Adsorbed layer on the rectangular lattice, with a hard core, V₂, V₄ and V₅

The infinite rectangular lattice consists of the integer points (x, y), with metric R² = x² + 2y². Each site has an occupation n = 0 or 1, and H = Σ V nᵢnⱼ, counting each pair once, with couplings labelled by symmetry class. No two particles may form a pair of class 1. The particles model adatoms on the hollow sites of an fcc(110) face, ignoring any lower symmetry of the substrate.

class | R² | example | pairs per site
1 | 1 | (0,0) to (1,0) | 1
2 | 2 | (0,0) to (0,1) | 1
4 | 4 | (0,0) to (2,0) | 1
5 | 6 | (0,0) to (2,1) | 2

Bound the least energy per site E₀ at each coverage θ from 0 to close packing, for (V₂, V₄, V₅) = (−12, 7, 3), (−20, −17, 20), (10, 10, 1), (3, 2, −1), (20, 21, −17) and (12, −11, −12).

With spatial averages θ = ⟨n⟩ and P = ⟨nᵢnⱼ⟩, the energy per site is E = V₂P₂ + V₄P₄ + 2V₅P₅. An inequality that holds in every state of a small cluster can be averaged over all the cluster's symmetry images. That makes it a linear constraint on these moments in any configuration, periodic or not. Below, a, b, c, … are the values on a cluster's sites, in order, and brackets give the classes of their pairs. Coexisting domains of two structures attain the chord between their points (θ, E). Kanamori's method proves a chord to be E₀ by writing E minus the chord as a sum of nonnegative terms.

For (−12, 7, 3), E = −12P₂ + 7P₄ + 6P₅. A search of periodic cells suggests these structures, with moments (θ, P₂, P₄, P₅):
I: the empty lattice; (0, 0, 0, 0); E = 0
II: particles only where x ≡ 0 mod 3 (3-site cell); (1/3, 1/3, 0, 0); E = −4
III: particles only where x ≡ 0 mod 2 (2-site cell); (1/2, 1/2, 1/2, 1/2); E = 1/2

On the pair a (0,0), b (0,1) [in class 2], L₁ = ⟨b(1−a)⟩ = θ − P₂ ≥ 0.
Chord I–II is exact, as E + 12θ = 12L₁ + 7P₄ + 6P₅ ≥ 0.
On the right triangle a (0,0), b (2,0), c (0,1) [ac in class 2; ab in 4; bc in 5], the integer N = b+c−a has ⟨N⟩ = θ and ⟨N²⟩ = 3θ − 2P₂ − 2P₄ + 2P₅, so N(N−1) ≥ 0 gives L₂ = θ − P₂ − P₄ + P₅ ≥ 0.
On (0,0), (1,0), (2,0) [ab, bc excluded; ac in 4], (a+b+c−1)(a+b+c−2) ≥ 0 gives L₃ = 1 − 3θ + P₄ ≥ 0.
Chord II–III is exact, as E − (27θ − 13) = 6L₁ + 6L₂ + 13L₃ ≥ 0.
On (0,0), (2,0) [in class 4], L₄ = ⟨b(1−a)⟩ = θ − P₄ ≥ 0.
Also 1/2 − θ = (1/2)L₃ + (1/2)L₄, so III is close-packed.

So at chemical potential μ the ground state has θ = 1/3 for −12 < μ < 27. A linear program at fixed θ also bounds E₀, starting from the range that the one-site moment leaves each term alone (Fréchet's inequalities). The table gives its bound at the θ of II and III as larger clusters are admitted, and the worst gap there, relative to |E| = 4 of II.

θ | 1/3 | 1/2 | gap
each term alone (Fréchet) | −4 | −6 | 163%
plus L on ≤ 3 sites | −4 | 1/2 | 0

For (−20, −17, 20), E = −20P₂ − 17P₄ + 40P₅. The candidates are:
I: θ = 0, E = 0
II: θ = 1/3, E = −20/3
IV: particles only where x + y ≡ 0 mod 2 (2-site cell); (1/2, 0, 1/2, 0); E = −17/2

Chord I–II is exact, as E + 20θ = 3L₁ + 17L₂ + 23P₅ ≥ 0.
Chord II–IV is exact, as E − (−11θ − 3) = 20L₂ + 3L₃ + 20P₅ ≥ 0.
So θ = 1/3 for −20 < μ < −11. At θ = 1/2 the linear program's bound, with Fréchet's inequalities always kept, drops from −17/2 to −37/2 without L₂ and −10 without L₃. No other single L matters there.

For (10, 10, 1), E = 10P₂ + 10P₄ + 2P₅. The candidates are:
I: θ = 0, E = 0
V: particles only where x − y ≡ 0 mod 4 (4-site cell); (1/4, 0, 0, 0); E = 0
VI: particles only where x − y ≡ 0 mod 3 (3-site cell); (1/3, 0, 0, 1/6); E = 1/3
IV: θ = 1/2, E = 5

Chord I–V is exact, as E = 10P₂ + 10P₄ + 2P₅ ≥ 0.
On the rectangle a (0,0), b (2,0), c (0,1), d (2,1) [ac, bd in 2; ab, cd in 4; ad, bc in 5], N = a+b+c+d has ⟨N⟩ = 4θ and ⟨N²⟩ = 4θ + 4P₂ + 4P₄ + 4P₅, so (N−1)(N−2) ≥ 0 gives L₅ = 1 − 4θ + 2P₂ + 2P₄ + 2P₅ ≥ 0.
Chord V–VI is exact, as E − (4θ − 1) = L₅ + 8P₂ + 8P₄ ≥ 0.
Chord VI–IV is exact, as E − (28θ − 9) = 8L₃ + L₅ + 8P₂ ≥ 0.
So θ = 1/4 for 0 < μ < 4 and θ = 1/3 for 4 < μ < 28. At θ = 1/2 the linear program's bound drops from 5 to 1 without L₃. No other single L matters there.

For (3, 2, −1), E = 3P₂ + 2P₄ − 2P₅. The candidates are:
I: θ = 0, E = 0
VII: particles only where x + 2y ≡ 0 mod 4 (4-site cell); (1/4, 0, 0, 1/4); E = −1/2
VI: θ = 1/3, E = −1/3
IV: θ = 1/2, E = 1

On (0,0), (2,1) [in class 5], L₆ = ⟨b(1−a)⟩ = θ − P₅ ≥ 0.
Chord I–VII is exact, as E + 2θ = 2L₆ + 3P₂ + 2P₄ ≥ 0.
On a (0,0), b (1,0), c (2,0), d (0,1), e (1,1) [ab, bc, de excluded; ad, be in 2; ae, bd in a further class 3, with R² = 3; cd in 5], L₇ = ⟨2d(1−b)(1−c) + (1−a)(1−b)(1−d)(1−e)⟩ = 1 − 2θ + 2P₂ − 2P₅ ≥ 0.
Chord VII–VI is exact, as E − (2θ − 1) = L₇ + P₂ + 2P₄ ≥ 0.
Chord VI–IV is exact, as E − (8θ − 3) = 2L₃ + L₇ + P₂ ≥ 0.
So θ = 1/4 for −2 < μ < 2 and θ = 1/3 for 2 < μ < 8. At θ = 1/2 the linear program's bound drops from 1 to 1/4 without L₃ and 0 without L₇. No other single L matters there.

For (20, 21, −17), E = 20P₂ + 21P₄ − 34P₅. The candidates are:
I: θ = 0, E = 0
VII: θ = 1/4, E = −17/2
VI: θ = 1/3, E = −17/3
III: θ = 1/2, E = 7/2

Chord I–VII is exact, as E + 34θ = 34L₆ + 20P₂ + 21P₄ ≥ 0.
On a (0,0), b (1,0), c (2,0), d (0,1), e (1,1) [ab, bc, de excluded; ad, be in 2; ae, bd, ce in 3; ac in 4; cd in 5], L₈ = ⟨ace + 2ac(1−d) + (1−a)(1−b)(1−c)(1−e) + 2d(1−a)(1−b)(1−c)⟩ = 1 − 2θ − P₂ + 3P₄ − 2P₅ ≥ 0.
Chord VII–VI is exact, as E − (34θ − 17) = (37/3)L₇ + (14/3)L₈ + 7P₄ ≥ 0.
Chord VI–III is exact, as E − (55θ − 24) = 7L₃ + (37/3)L₇ + (14/3)L₈ ≥ 0.
So θ = 1/4 for −34 < μ < 34 and θ = 1/3 for 34 < μ < 55.

For (12, −11, −12), E = 12P₂ − 11P₄ − 24P₅. The candidates are:
I: θ = 0, E = 0
VII: θ = 1/4, E = −6
III: θ = 1/2, E = −23/2

On the sites of L₂, (a−b+c)(a−b+c−1) ≥ 0 gives L₉ = θ + P₂ − P₄ − P₅ ≥ 0.
Chord I–VII is exact, as E + 24θ = 13L₆ + 11L₉ + P₂ ≥ 0.
Chord VII–III is exact, as E − (−22θ − 1/2) = 12L₆ + (1/2)L₇ + 11L₉ ≥ 0.
So θ = 1/4 for −24 < μ < −22.

The searches whose results were kept took 0.05 s, with candidate clusters and inequalities already listed.